Temple's bound for an excited level of He₃H₂⁷⁺ as a piece of the triangular lattice

Nuclei 1–5, of charges 1, 2, 2, 2, 1, are fixed in the xy plane at (0,0), (1,1), (3,1), (4,0) and (5,1), with x in units of 1.25 and y in units of 1.25√3. An electron in ℝ³, at distances r₁, …, r₅ from them, has H = −½Δ − 1/r₁ − 2/r₂ − 2/r₃ − 2/r₄ − 1/r₅ in atomic units. We enclose the lowest level E that transforms like z under Cs, about the centroid, from a trial function's mean ⟨H⟩ and variance σ².

Bounds are rounded outwards (lower ones down, upper ones up), and gaps come from the printed numbers. Each basis's ⟨H⟩ and Eckart's numerator are rounded up, and ρ and Eckart's denominator down.

The point group is Cs, and no two sites are equivalent. The distances, which the sums use unrounded, are
site | to 1 | to 2 | to 3 | to 4 | to 5 | others' charge/distance, summed
1 | 0 | 2.5 | 4.33 | 5 | 6.61 | 1.81
2 | 2.5 | 0 | 2.5 | 4.33 | 5 | 1.86
3 | 4.33 | 2.5 | 0 | 2.5 | 2.5 | 2.23
4 | 5 | 4.33 | 2.5 | 0 | 2.5 | 1.86
5 | 6.61 | 5 | 2.5 | 2.5 | 0 | 2.15

All trial functions below have E's symmetry. If ρ is at most the next level of that symmetry, then ⟨(H−E)(H−ρ)⟩ ≥ 0, so E ≥ ⟨H⟩ − σ²/(ρ − ⟨H⟩) once ⟨H⟩ < ρ. Birman–Schwinger with N Sturmian shells on each of the 5 sites and a bounded tail certifies these floors under the first three such levels:
N | lowest | second | third | time
2 | −4.53 | −4.51 | −4.48 | 40 ms
4 | −2.75 | −2.57 | −2.43 | 30 ms
6 | −2.55 | −2.23 | −2.03 | 70 ms
8 | −2.53 | −2.17 | −1.97 | 0.3 s
12 | −2.515 | −2.157 | −1.947 | 4.2 s
So take ρ = −2.16.

Now give each site Gaussians with exponents 0.02×2.5ʲ, j = 0–16 for p, 0–7 for d and 2–5 for f, and keep their combinations of that symmetry; the interval integrals take 13 s. Temple uses the Ritz vector, and Lehmann's bound is Temple's maximized over the basis, which grows in j or in angular momentum, whichever gives the smaller σ². The split is the percentage of σ² within 0.08 of a site, from 0.08 to 0.8, and beyond 0.8 (uncertified).
basis | size | ⟨H⟩ | σ² ≤ | split | Temple | Lehmann | its gap/(−E)
p, j≤4 | 25 | −2.468 | 0.106 | 1/46/53 | −2.82 | −2.79 | 13%
p, j≤6 | 35 | −2.473 | 0.0557 | 2/13/85 | −2.66 | −2.64 | 6.6%
pd, j≤6 | 105 | −2.5099 | 0.0153 | 6/34/60 | −2.554 | −2.551 | 1.6%
pdf, j≤6 | 165 | −2.5126 | 0.00680 | 12/75/13 | −2.532 | −2.532 | 0.77%
pdf, j≤8 | 185 | −2.51271 | 0.00130 | 24/18/58 | −2.5164 | −2.5161 | 0.13%
pdf, j≤11 | 200 | −2.51271 | 0.000923 | 3/15/82 | −2.5154 | −2.5148 | 0.083%
pdf, j≤16 | 225 | −2.51271 | 0.000931 | 3/16/81 | −2.5154 | −2.5148 | 0.083%
In the last row Temple's bound is 0.000931/0.353 ≈ 0.0026 under ⟨H⟩, and doesn't beat the Sturmian floor −2.515.

Raising the top exponent from 4.9 to 31 divides σ² by 5.2 and lifts Temple's bound by 0.016, while the unrounded ⟨H⟩ moves by 7×10⁻⁵.

Leaving out some of the 225 functions moves the two unrounded bounds as follows:
left out | ⟨H⟩ rises by | Lehmann falls by
j>8 | 6.3×10⁻⁷ | 0.0013
exponents up to 0.05 | 2.4×10⁻⁶ | 1.8×10⁻⁵
d | 0.019 | 0.061
f | 0.0027 | 0.019
those on {1} | 3.4×10⁻⁵ | 0.00020
those on {2} | 0.0053 | 0.0038
those on {3} | 0.062 | 0.22
those on {4} | 0.011 | 0.0060
those on {5} | 0.00038 | 0.0017

The second level's floor from N = 4, −2.57, is under E itself and can't serve as ρ. With ρ = −2.23 from N = 6, Temple's last gap would be 0.0033 in place of 0.0026. Lehmann's method with two levels under ρ = −1.95 gives E ≥ −2.5140. Its floor for the second level of this symmetry, with the second Ritz value, puts that level in [−2.1567, −2.1538], which is [0.3560, 0.3602] above E. By Eckart's inequality, at most (⟨H⟩ − E)/(ρ − E) ≤ 0.0013/0.354 ≤ 0.0037 of the last Ritz vector's squared norm lies outside the true state. Altogether −2.514 ≤ E ≤ −2.51271.